Sum-rule bounds on the π polarizability of NHCHCHCHCHNH

C₄H₆N₂ is the planar all-trans zigzag NH–CH–CH–CH–CH–NH, numbered 1 to 6 in that order. Its chain bonds lie in the yz plane at ±30° to +y, with the even atoms towards +z, and all its angles are 120°, with the zigzag continued by the H on N1 and the H on N6. Its bonds, and their symmetric copies, are N1–C2 = 1.28, C2–C3 = 1.46, C3–C4 = 1.36, N–H = 1.01 and C–H = 1.09 Å. Ĥ is the Coulomb Hamiltonian of 6 π electrons (38 more are frozen) in 6 orbitals: π₁² π₂² π₃² of Hartree–Fock (RHF) in cc-pVDZ, and the 3 virtual π combinations closest to the STO-3G space. Its rounded integrals define a finite-basis problem, not the continuum one. Energies are in Eh, with totals counted from E(RHF) = −263.825 Eh. The Fock levels are π₁ −0.500 (19% each on C3 and C4), π₂ −0.455 (26% each on N1 and N6), π₃ −0.342 (28% each on C3 and C4), π₄ 0.148 (21% each on C3 and C4), π₅ 0.289 (29% each on C2 and C5) and π₆ 0.392 (27% each on C3 and C4). Percentages are uncertified weights of orbitals on atoms and, below, of vectors in excitations i → a of the RHF determinant (only the largest are listed).

ψ is the lowest of 92 ¹Ag states (in C₂h). An excited state n, at ω above it, has strength s = |⟨n|Y|ψ⟩|², where Y sums the electrons' coordinates. Bound α_yy = 2Σs/ω, and likewise α_zz, in atomic units, from the sums m_k = Σsωᵏ, which are expectation values in ψ, and a sharp floor under ω. Bounds are rounded outwards. Widths are taken from the printed bounds; other table entries, intermediate steps and diagnostics use unrounded values.

Y takes ψ into 83 excited ¹Bu states, as 81% π₃ → π₄ and 8.1% π₂ → π₅. The lowest (28% π₁ → π₄) has ω ≥ Δ = 0.341. Both ψ and Δ come from an untimed diagonalization, and are then verified. The sums are m₀ = 6.36054, m₁ = 2.46038, m₂ = 0.979333 and m₃ = 0.408676. Putting every ω at Δ gives Unsöld's α_yy ≤ 2m₀/Δ = 12.721/0.341 ≈ 37.4. The mean is a₁ = m₁/m₀ = 0.38682, so by convexity α_yy ≥ 12.721/0.38682 ≈ 32.88. With the variance b₁² = m₂/m₀ − a₁² ≈ 0.00434, the worst case is a 2×2 matrix with elements a₁, b₁ and a* that has one level at Δ. That needs a* = 0.341 + 0.00434/(0.38682 − 0.341) ≈ 0.4357, so α_yy ≤ 12.721/(0.38682 − 0.00434/0.4357) ≈ 33.76. From m₃ the true element is a₂ ≈ 0.6944, and 12.721/(0.38682 − 0.00434/0.6944) ≈ 33.426 is a lower bound again. In general the sums through m_2k fix k Lanczos steps, and α_yy = 2m₀/(a₁ − b₁²/(a₂ − b₂²/…)). As the derivatives of 1/ω alternate in sign, this is too low when cut off after a_k (Gauss), and too high when closed by the a* that puts a pole at Δ (Radau):
k | a_k | b_k | a* | α_yy ≥ | ≤ | width/middle
1 | 0.3868 | 0.06588 | 0.4357 | 32.88 | 33.76 | 2.6%
2 | 0.6944 | 0.2328 | 0.5506 | 33.426 | 33.518 | 0.27%
3 | 1.053 | 0.3074 | 0.5289 | 33.4704 | 33.4804 | 0.030%

The 3 steps take 0.2 ms. At k = 2, Gauss puts the rounded strengths 6.104 at 0.373 and 0.257 at 0.708, and Radau 3.057 at 0.341, 3.228 at 0.419 and 0.076 at 0.872. The uncertified spectrum's main lines are 5.65 at 0.369 (88% π₃ → π₄), 0.257 at 0.524 (44% π₃ → π₆) and 0.226 at 0.565 (69% π₂ → π₅). Radau's pole at Δ gives 53% of its bound, but the real level only 2.3% of α_yy. The upper side has 47% of the unrounded slack. The oscillator strengths sum to 2m₁ = 4.92, against 6 active electrons.

Z takes ψ into 83 excited ¹Bu states, as 40% π₁ → π₆, 30% π₂ → π₅ and 18% π₃ → π₄. The lowest (28% π₁ → π₄) has ω ≥ Δ = 0.341. Here m₀ = 1.506, so α_zz ≤ 3.013/0.341 ≈ 8.84, and then:
k | a_k | b_k | a* | α_zz ≥ | ≤ | width/middle
1 | 0.5589 | 0.1209 | 0.4081 | 5.39 | 5.77 | 6.8%
2 | 0.5508 | 0.2168 | 0.6704 | 5.659 | 5.702 | 0.76%
3 | 0.9871 | 0.3472 | 0.7217 | 5.6866 | 5.6928 | 0.11%

By each table's last row, the difference α_yy − α_zz lies in [27.7776, 27.7938], and its sign is settled at k = 1. At a frequency ν < 0.341, 2/ω becomes 1/(ω − ν) + 1/(ω + ν). At k = 3, the ν² coefficient of α_yy lies in [238.46, 239.45], and α_yy(ν) in:
ν | k = 1 | k = 2 | k = 3
0.1 | [35.2, 36.6] | [35.96, 36.14] | [36.041, 36.065]
0.2 | [44.8, 48.8] | [46.65, 47.49] | [46.92, 47.09]
0.31 | [91.9, 159.6] | [106, 138] | [110, 123]

Changing N1–C2 from 1.28 Å, with new orbitals:
N1–C2 | Δ | m₀ | a₁ | b₁ | α_yy at k = 1 | at k = 3
1.10 Å | 0.407 | 5.456 | 0.4572 | 0.0983 | [23.86, 24.74] | [24.6787, 24.6837]
1.40 Å | 0.293 | 6.911 | 0.3527 | 0.0576 | [39.1, 40.3] | [39.738, 39.752]
1.50 Å | 0.262 | 7.316 | 0.3307 | 0.0565 | [44.2, 45.7] | [44.870, 44.887]

So α_yy rises at each step from 1.10 Å to 1.50 Å.